Effective mass along ∇x from the ground state's density, in a tetragonal lattice with space group P4̄2₁c

In the infinite continuum, H = −∇² + (∇²√ρ)/√ρ has ground state √ρ, where

ρ = 1 + 0.15 C₁ − 0.5 C₂ + 0.25 C₃
C₁ = cos x cos z + cos y cos z
C₂ = sin 2x sin y − sin x sin 2y
C₃ = cos 2x sin z − cos 2y sin z

The coordinates are the phases of the reciprocal basis vectors, in which ∇² = ∂x² + ∂y² + 1.5∂z². For small k along ∇x the lowest band is φ|k|². Bound φ = m/m*, which is also a mean-field condensate's superfluid fraction at this density.

Bounds and percentage ranges are rounded outwards (lower limits down, upper ones up). Percentages come from the printed numbers.

For periodic u, the state √ρ exp(iκ(x + u)) has energy κ²J, where J = ⟨ρ|∇(x + u)|²⟩ is a mean over the cell. The best u is exact to order κ², so φ = min J. Subdividing the cell proves 0.08 ≤ ρ ≤ 1.92, so φ ≥ 0.08. By Cauchy–Schwarz, any conserved current also gives a lower bound. A uniform one gives φ ≥ 1/⟨1/ρ⟩ ≥ 0.75, and straight streamlines (Leggett) the mean of each line's harmonic mean, φ ≥ 0.80. At fixed x, ρ averages to 1, so no u(x) improves on φ ≤ 1.

Any u has a residual r = ∇·ρ∇(x + u), and correcting it would lower J by exactly ⟨r (−∇·ρ∇)⁻¹ r⟩. Replacing ρ there by its extremes puts the minimum between J − R/0.08 and J − R/1.92, where R = ⟨r (−∇²)⁻¹ r⟩. These 33 waves are needed, with −∇²f = tf:

wave | t | mean square
f₁ = sin x cos z | 2.5 | 1/4
f₂ = cos 2x sin y | 5 | 1/4
f₃ = cos x sin 2y | 5 | 1/4
f₄ = sin 2x sin z | 5.5 | 1/4
f₅ = sin x cos y | 2 | 1/4
f₆ = sin y sin z | 2.5 | 1/4
f₇ = cos x sin y cos z | 3.5 | 1/8
f₈ = sin 2x | 4 | 1/2
f₉ = sin 2y cos z | 5.5 | 1/4
f₁₀ = cos 2x sin y sin z | 6.5 | 1/8
f₁₁ = cos x sin 2y sin z | 6.5 | 1/8
f₁₂ = sin x sin 2z | 7 | 1/4
f₁₃ = sin 2x cos 2y | 8 | 1/4
f₁₄ = sin x cos y cos 2z | 8 | 1/8
f₁₅ = cos 2x sin 2y cos z | 9.5 | 1/8
f₁₆ = sin 3x cos y | 10 | 1/4
f₁₇ = sin 2x cos 2z | 10 | 1/4
f₁₈ = sin x cos 3y | 10 | 1/4
f₁₉ = sin 2x cos y sin 2z | 11 | 1/8
f₂₀ = sin x cos 2y sin 2z | 11 | 1/8
f₂₁ = cos 3x sin y cos z | 11.5 | 1/8
f₂₂ = cos x sin 3y cos z | 11.5 | 1/8
f₂₃ = sin 2x cos 2y cos 2z | 14 | 1/8
f₂₄ = cos 3x sin 2y sin z | 14.5 | 1/8
f₂₅ = cos 2x sin 3y sin z | 14.5 | 1/8
f₂₆ = sin 3x sin 2z | 15 | 1/4
f₂₇ = sin 4x | 16 | 1/2
f₂₈ = sin 3x cos 3y | 18 | 1/4
f₂₉ = cos 4x sin y sin z | 18.5 | 1/8
f₃₀ = cos x sin 4y sin z | 18.5 | 1/8
f₃₁ = sin 4x cos 2y | 20 | 1/4
f₃₂ = sin 2x cos 4y | 20 | 1/4
f₃₃ = sin 4x cos 2z | 22 | 1/4

∇x·∇C₁ = −f₁, ∇x·∇C₂ = 2 f₂ − f₃ and ∇x·∇C₃ = −2 f₄. So u = 0 has r = −0.15 f₁ − f₂ + 0.5 f₃ − 0.5 f₄ and R = 0.15²×(1/4)/2.5 + 1²×(1/4)/5 + 0.5²×(1/4)/5 + 0.5²×(1/4)/5.5 ≈ 0.07611, giving 0.048 ≤ φ ≤ 0.961, which gains nothing from below. Next vary u in f₁, f₂, f₃ and f₄.

−∇·(C₁∇f₁) = (1/2) f₅ + (1/2) f₈ + 2 f₁₄ + (5/4) f₁₇
−∇·(C₂∇f₁) = (1/4) f₇ − (3/4) f₉ + (7/4) f₁₅ − (9/4) f₂₁
−∇·(C₃∇f₁) = −(1/2) f₁₂ − 2 f₂₀ + (3/2) f₂₆
−∇·(C₁∇f₂) = (3/2) f₇ + 3 f₁₅ + (7/2) f₂₁
−∇·(C₂∇f₂) = (1/4) f₅ − (5/4) f₁₆ − (5/4) f₁₈ + 2 f₂₇ + (9/4) f₂₈ − (5/2) f₃₁
−∇·(C₃∇f₂) = (1/2) f₆ + (3/2) f₁₀ − (7/2) f₂₅ + (9/2) f₂₉
−∇·(C₁∇f₃) = (3/2) f₇ + 2 f₉ + 3 f₁₅ + (7/2) f₂₂
−∇·(C₂∇f₃) = (1/4) f₅ − (1/2) f₈ + (5/4) f₁₆ − (5/4) f₁₈ − (9/4) f₂₈ + (5/2) f₃₂
−∇·(C₃∇f₃) = (3/2) f₁₁ + (7/2) f₂₄ − (9/2) f₃₀
−∇·(C₁∇f₄) = (5/4) f₁₂ + (7/2) f₁₉ + (9/4) f₂₆
−∇·(C₂∇f₄) = (3/4) f₆ − (7/4) f₁₁ + (15/4) f₂₄ − (19/4) f₂₉
−∇·(C₃∇f₄) = −2 f₁₃ + (7/2) f₂₃ + 2 f₂₇ − (11/4) f₃₃

With coefficients c₁, c₂, c₃ and c₄, J = 1 + 0.075 c₁ + 0.5 c₂ − 0.25 c₃ + 0.25 c₄ + 0.625 c₁² + 1.25 c₂² + 1.25 c₃² + 1.375 c₄². Near its minimum, u = −0.06 f₁ − 0.2 f₂ + 0.1 f₃ − 0.09 f₄ has J ≈ 0.9239 and
r = −0.005 f₄ − 0.008 f₅ − 0.00875 f₆ + 0.015 f₇ − 0.0205 f₈ − 0.0075 f₉ + 0.075 f₁₀ + 0.04125 f₁₁ + 0.009375 f₁₂ − 0.045 f₁₃ + 0.018 f₁₄ − 0.0075 f₁₅ + 0.1875 f₁₆ + 0.01125 f₁₇ + 0.0625 f₁₈ + 0.04725 f₁₉ − 0.03 f₂₀ + 0.1725 f₂₁ − 0.0525 f₂₂ + 0.07875 f₂₃ − 0.25625 f₂₄ − 0.175 f₂₅ + 0.052875 f₂₆ − 0.155 f₂₇ − 0.3375 f₂₈ + 0.43875 f₂₉ + 0.1125 f₃₀ + 0.25 f₃₁ + 0.125 f₃₂ − 0.061875 f₃₃.
Then R ≈ 0.00733 (its largest parts being 22% from f₂₈, 18% from f₂₉ and 12% from f₁₆), so 0.832 ≤ φ ≤ 0.921. The best u has the symmetry of ∇x·∇ρ, and all such waves up to a cutoff give:

symmetrized waves in u | J ≤ | φ ≥ | φ ≤ | width/(1 − φ) | time
11 with t ≤ 5.5 | 0.924 | 0.832 | 0.921 | 103% | 2 ms
27 with t ≤ 10 | 0.923 | 0.842 | 0.920 | 90% | 1 ms
62 with t ≤ 17.5 | 0.921 | 0.862 | 0.918 | 65% | 2 ms
144 with t ≤ 30.5 | 0.9149 | 0.9048 | 0.9145 | 11% | 3 ms
318 with t ≤ 51.5 | 0.9139 | 0.9111 | 0.9138 | 3.1% | 8 ms

So 1.0943 ≤ m*/m ≤ 1.0976. The table's percentages take 1 − φ as 0.0862. Second order in ρ − 1 gives 1 − 0.07611, which is provably too high, by 11% to 15% of 1 − φ. Along ∇z, φ lies in [0.9832, 0.9833], so that direction is lighter.

Changing the modulation gives:

ρ | second order | certified φ
1 + 0.075 C₁ − 0.25 C₂ + 0.125 C₃ | 0.9810 | [0.9804, 0.9805]
1 − 0.5 C₂ + 0.25 C₃ | 0.9261 | [0.9153, 0.9166]
1 + 0.15 C₁ + 0.25 C₃ | 0.9864 | [0.9860, 0.9861]
1 + 0.15 C₁ − 0.5 C₂ | 0.9353 | [0.9283, 0.9286]